Three lower bounds compared for a quadratic-plus-sextic potential in two dimensions

(a) A particle in two dimensions has H = −∇² + V with V = 9r⁶ − r²/2 (ħ²/2m = 1). E₀ is its lowest energy with angular momentum ℓ = 1. Bound E₀ by a solvable potential, by a factorization and by Temple's inequality.
(b) As in (a), with V = 9r⁶ − 9r².

Bounds are rounded outwards (lower ones down, upper ones up), and energy variances are rounded up. Gaps, percentages and ratios of misses come from the rounded numbers as printed.

(a) Writing ψ = re^(iθ)f(r) makes f a radial function in 4 dimensions, with ∇²f = f″ + 3f′/r and weight r³.

The harmonic potential V₀ = 9r² has levels eₙ = 3(4n + 4). Since
  V − V₀ + 19/5 = 9r⁶ − 19r²/2 + 19/5 = 9r²(r² − 2/3)² + 12(r² − 9/16)² + 1/320 ≥ 0
min–max gives E₀ ≥ 12 − 19/5 = 41/5.

For real W(r), integrating ‖f′ + Wf‖² by parts gives H = A†A + U, with A = d/dr + W and U = V + div W − W², where div W = W′ + 3W/r (it is enough to treat f that vanish near r = 0). As A†A ≥ 0, E₀ ≥ inf U, and a number lies under U if the difference can be written with no negative term. With W = br³ + ar, U = (9 − b²)r⁶ − 2abr⁴ + (−a² + 6b − 1/2)r² + 4a, and inf U is largest near a = 2.57 and b = 1.76. For W = 17r³/10 + 13r/5,
  div W = 51r²/5 + 52/5 and W² = 289r⁶/100 + 221r⁴/25 + 169r²/25
  U = 611r⁶/100 − 221r⁴/25 + 147r²/50 + 52/5
  U − 51/5 = 611r⁶/100 − 221r⁴/25 + 147r²/50 + 1/5 = (r² − 3/4)²(611r²/100 + 1343/4160) + (9/4160)(r² − 35/12)² ≥ 0
so E₀ ≥ 51/5 = 10.2.

Let E₁ be the next level in this sector. The harmonic potential V₀ = 25r² has levels eₙ = 5(4n + 4). Since
  V − V₀ + 133/8 = 9r⁶ − 51r²/2 + 133/8 = 9r²(r² − 1)² + 18(r² − 23/24)² + 3/32 ≥ 0
min–max gives E₁ ≥ 40 − 133/8 = 187/8. If E₁ ≥ ρ, then (H − E₀)(H − ρ) ≥ 0, so a state of mean energy η < ρ and variance σ² gives Temple's bounds η − σ²/(ρ − η) ≤ E₀ ≤ η.

For f = (1 + 2r²)φ with φ = e^(−3r²), (H − 11)f = (18r⁸ + 9r⁶ − 73r⁴ + 75r²/2 − 3)φ. Averaging over the normalized φ², ⟨rⁿ⁺²⟩/⟨rⁿ⟩ = (n + 4)/12, so ⟨r²⟩ = 1/3, ⟨r⁴⟩ = 1/6, ⟨r⁶⟩ = 1/9, ⟨r⁸⟩ = 5/54, ⟨r¹⁰⟩ = 5/54, ⟨r¹²⟩ = 35/324, ⟨r¹⁴⟩ = 35/243 and ⟨r¹⁶⟩ = 35/162. Then
  ‖f‖² = ⟨4r⁴ + 4r² + 1⟩ = 2/3 + 4/3 + 1 = 3
  (f, (H − 11)f) = ⟨36r¹⁰ + 36r⁸ − 137r⁶ + 2r⁴ + 63r²/2 − 3⟩ = 10/3 + 10/3 − 137/9 + 1/3 + 21/2 − 3 = −13/18
  ‖(H − 11)f‖² = ⟨324r¹⁶ + 324r¹⁴ − 2547r¹² + 36r¹⁰ + 5896r⁸ − 5529r⁶ + 7377r⁴/4 − 225r² + 9⟩ = 70 + 140/3 − 9905/36 + 10/3 + 14740/27 − 1843/3 + 2459/8 − 75 + 9 = 3851/216
so η = 11 + (−13/18)/3 = 581/54 and σ² = (3851/216)/3 − (13/54)² < 5.89. Thus E₀ ≥ 581/54 − 5.89/(187/8 − 581/54) > 10.29.

So 10.29 ≤ E₀ ≤ 10.76, a gap of 4.4% of the height above the bottom of the well (10.7). Numerically (uncertified) E₀ ≈ 10.656. On the same scale the lower bounds 8.20, 10.20 and 10.29 miss it by 23%, 4.3% and 3.4%, and the upper by 0.97%. Here Temple's inequality comes 0.456/0.366 ≈ 1.2 times closer than the factorization.

(b) The harmonic potential V₀ = 9r² has levels eₙ = 3(4n + 4). Since
  V − V₀ + 59/6 = 9r⁶ − 18r² + 59/6 = 9r²(r² − 5/6)² + 15(r² − 97/120)² + 31/960 ≥ 0
min–max gives E₀ ≥ 12 − 59/6 = 13/6.

With W = br³ + ar, U = (9 − b²)r⁶ − 2abr⁴ + (−a² + 6b − 9)r² + 4a, and inf U is largest near a = 1.41 and b = 2.30. For W = 11r³/5 + 7r/5,
  div W = 66r²/5 + 28/5 and W² = 121r⁶/25 + 154r⁴/25 + 49r²/25
  U = 104r⁶/25 − 154r⁴/25 + 56r²/25 + 28/5
  U − 89/16 = 104r⁶/25 − 154r⁴/25 + 56r²/25 + 3/80 = (r² − 3/4)²(104r²/25 + 1/15) + r⁴/75 ≥ 0
so E₀ ≥ 89/16 > 5.56.

The harmonic potential V₀ = 16r² has levels eₙ = 4(4n + 4). Since
  V − V₀ + 129/8 = 9r⁶ − 25r² + 129/8 = (r² − 1)²(9r² + 10) + 8(r² − 7/8)² ≥ 0
min–max gives E₁ ≥ 32 − 129/8 = 127/8.

For f = (1 + 2r²)φ with φ = e^(−3r²), (H − 7)f = (18r⁸ + 9r⁶ − 90r⁴ + 37r² + 1)φ. Averaging over the normalized φ², ⟨rⁿ⁺²⟩/⟨rⁿ⟩ = (n + 4)/12, so ⟨r²⟩ = 1/3, ⟨r⁴⟩ = 1/6, ⟨r⁶⟩ = 1/9, ⟨r⁸⟩ = 5/54, ⟨r¹⁰⟩ = 5/54, ⟨r¹²⟩ = 35/324, ⟨r¹⁴⟩ = 35/243 and ⟨r¹⁶⟩ = 35/162. Then
  ‖f‖² = ⟨4r⁴ + 4r² + 1⟩ = 2/3 + 4/3 + 1 = 3
  (f, (H − 7)f) = ⟨36r¹⁰ + 36r⁸ − 171r⁶ − 16r⁴ + 39r² + 1⟩ = 10/3 + 10/3 − 19 − 8/3 + 13 + 1 = −1
  ‖(H − 7)f‖² = ⟨324r¹⁶ + 324r¹⁴ − 3159r¹² − 288r¹⁰ + 8802r⁸ − 6642r⁶ + 1189r⁴ + 74r² + 1⟩ = 70 + 140/3 − 1365/4 − 80/3 + 815 − 738 + 1189/6 + 74/3 + 1 = 595/12
so η = 7 + (−1)/3 = 20/3 and σ² = (595/12)/3 − (1/3)² = 197/12. Thus E₀ ≥ 20/3 − (197/12)/(127/8 − 20/3) = 3238/663 > 4.88.

So 5.56 ≤ E₀ ≤ 6.67, a gap of 12% of the height above the bottom of the well (9.41). Numerically (uncertified) E₀ ≈ 5.947. On the same scale the lower bounds 2.16, 5.56 and 4.88 miss it by 40%, 4.1% and 11%, and the upper by 7.7%. Here the factorization comes 1.067/0.387 ≈ 2.8 times closer than Temple's inequality.